Quantum Max Cut on a triangle-free graph with 7 vertices and 9 edges

On 7 qubits, hᵢⱼ = (1 − SWAPᵢⱼ)/2 projects on a singlet. Bound the top eigenvalue λ of Σ hᵢⱼ over the 9 edges 1–2, 1–7, 2–3, 2–5, 3–4, 4–5, 4–7, 5–6, 6–7.

Bounds are rounded outwards (lower ones down, upper ones up). Percentages come from the printed bounds, and the share of λ that the matching achieves is rounded down.

Any state's score bounds λ from below. A maximum cut, {1,3,5,7} | {2,4,6}, misses 1–7, and scores 8/2 as a product state. Singlets on the matching 1–7, 3–4, 5–6 leave 1/4 on the other edges, and score 3 + 6/4 = 4.5.

From above, a star of d edges has Σh ≤ (d+1)/2, so the positive parts of 2⟨h⟩ − 1 form a fractional matching. Its dual, yᵢ + yⱼ ≥ 1 with y = 1/2 on every vertex, gives λ ≤ (9 + 3.5)/2 = 6.25.

Squares of Hermitian operators are nonnegative, and expand by h² = h and {hᵢⱼ, hᵢₖ} = (hᵢⱼ + hᵢₖ − hⱼₖ)/2. Images are under (2 7)(3 6)(4 5).
  (3 − 2(h₁₂ + h₁₇))² = 9 − 6(h₁₂ + h₁₇) − 2h₂₇, weight 6
  (8 − 5h₁₂ − 4h₂₃ − 3h₂₅)² = 64 − 37.5h₁₂ − 32h₂₃ − 25.5h₂₅ − 10h₁₃ − 7.5h₁₅ − 6h₃₅, weight 7, 2 images
  (4 − 2h₂₃ − 3h₃₄)² = 16 − 9h₂₃ − 12h₃₄ − 3h₂₄, weight 8, 2 images
  (9 − 3h₂₅ − 4h₄₅ − 6h₅₆)² = 81 − 30h₂₅ − 38h₄₅ − 51h₅₆ − 6h₂₄ − 9h₂₆ − 12h₄₆, weight 4, 2 images
The weighted sum is ≥ 0, with constant 6×9 + 2×7×64 + 2×8×16 + 2×4×81 = 1854. Dropping non-edges, each coefficient of −h should reach 300:
  1–2, 1–7: 6×6 + 7×37.5 = 298.5, short by 1.5 each
  2–3, 6–7: 7×32 + 8×9 = 296, short by 4 each
  2–5, 4–7: 7×25.5 + 4×30 = 298.5, short by 1.5 each
  3–4, 5–6: 8×12 + 4×51 = 300
  4–5: 2×4×38 = 304
Since h ≤ 1, λ ≤ (1854 + 14)/300 < 6.2267.

Diagonalization certifies 5.59209 ≤ λ ≤ 5.59210. Measured from the lower end, the stars are 12% off and these squares 11%. At level k of a hierarchy, a semidefinite program finds the best sum of squares of degree-k polynomials in Paulis or swaps:
  Pauli level 1 (12 moments): λ ≤ 7.9674, 42% off
  swap level 1 (69 moments): λ ≤ 5.7039, 2.0% off
  Pauli level 2 (69 moments): λ ≤ 5.6198, 0.50% off
  swap level 2 (125 moments, 0.6 s): λ ≤ 5.59210, <0.001% off

Uncertified ⟨h⟩ at swap level 1 (in brackets, the top eigenstate), for one edge of each symmetry class: 0.56 (0.48) on 1–2, 0.73 (0.78) on 2–3, 0.57 (0.59) on 2–5, 0.65 (0.59) on 3–4, 0.69 (0.71) on 4–5. The relaxation puts 7.658 on the 21 pairs within {1…7}, where a total spin ≥ 1/2 allows (7 − 1)(7 + 3)/8 = 7.5. That constraint alone gives 5.6547, closing 44% of the gap.

Total spin 7/2 scores 0. For each lower total spin S, the top eigenvalue, and its bound from swap level 1 with ⟨hS²⟩ = S(S+1)⟨h⟩ imposed:
  S = 5/2, irrep [6,1], dimension 7 − 1 = 6: x/2 ≈ 2.607, where x³ − 9x² + 23x − 17 = 0; bound 2.608
  S = 3/2, irrep [5,2], dimension 21 − 7 = 14: 4.505; bound 4.549
  S = 1/2, irrep [4,3], dimension 35 − 21 = 14: 5.592; bound 5.646
Only S = 1/2 has a bound reaching λ.

By the printed squares alone, the matching achieves 4.5/6.2267 ≥ 72.2% of λ. With an integral matching the star formula would read (9 + 3)/2 = 6, which the squares miss but diagonalization confirms.